Elementary eigenfunctions of an electron and the charges 7 and −3 at E = −2

An electron in ℝ³ has H = −½Δ − 7/r_A + 3/r_B in atomic units, with A and B fixed R apart. In ξ = (r_A+r_B)/R and η = (r_B−r_A)/R, some eigenfunctions are an exponential times a polynomial. At which distances does that happen for axial angular momentum 1 and energy −2? Which levels are these, and what bounds follow at other R?

Bounds are rounded outwards (lower ones down, upper ones up). Slacks come from the printed bounds.

Put p = R and ψ = (x+iy)f(ξ)g(η), with AB along z. Then 2r_Ar_B(H + 2) acts on fg as X + Y, where
X = −(ξ²−1)∂² − 4ξ∂ + p²(ξ²−1) − 4pξ and Y = −(1−η²)∂² + 4η∂ + p²(1−η²) − 10pη,
the last coefficients being R times the charges' sum 4 and difference 10. A solution needs Xf = αf and Yg = −αg. With s = ξ − 1, X acts as follows on the powers of s that multiply e^(−ps):
1 → 0.
So it keeps polynomials of degree 0. In w = −η − 1, −Y has the same form, and keeps those of degree 3:
1 → −6p − 6pw,
w → −4 + (−2p − 4)w − 4pw²,
w² → −12w + (2p − 10)w² − 2pw³,
w³ → −24w² + (6p − 18)w³.

The constant forces α = 0. The leading minors of minus the 4×4 tridiagonal matrix are
6p,
12p²,
−24p³ − 168p²,
144p⁴ − 3024p².
The last vanishes, for p ≠ 0, exactly when p² − 21 = 0. That has one positive root. The zeros of f on ξ > 1 and of g on |η| < 1 then say which level it is, by Sturm's theorem, and it is named after its united-atom limit.

p ≈ 4.583, R₀ in [4.5825, 4.5826], α = 0: f ≈ e^(−pξ) has no node and g ≈ (η+1.63)(η+1.17)(η−0.83)e^(pη) has one node, so this is 3dπ.

By the virial theorem the product RE falls along a level as R grows. So (−2)R₀/R is a lower bound at every R < R₀, and an upper bound at every R > R₀. Here it is beside enclosures from long Laguerre and Legendre series with proved tails, the slack being its distance from their nearer end:
level | R | bound | enclosure | slack/(−E)
3dπ | 4.5 | E ≥ −2.037 | [−1.987, −1.986] | 2.5%
3dπ | 5 | E ≤ −1.833 | [−2.063, −2.062] | 11%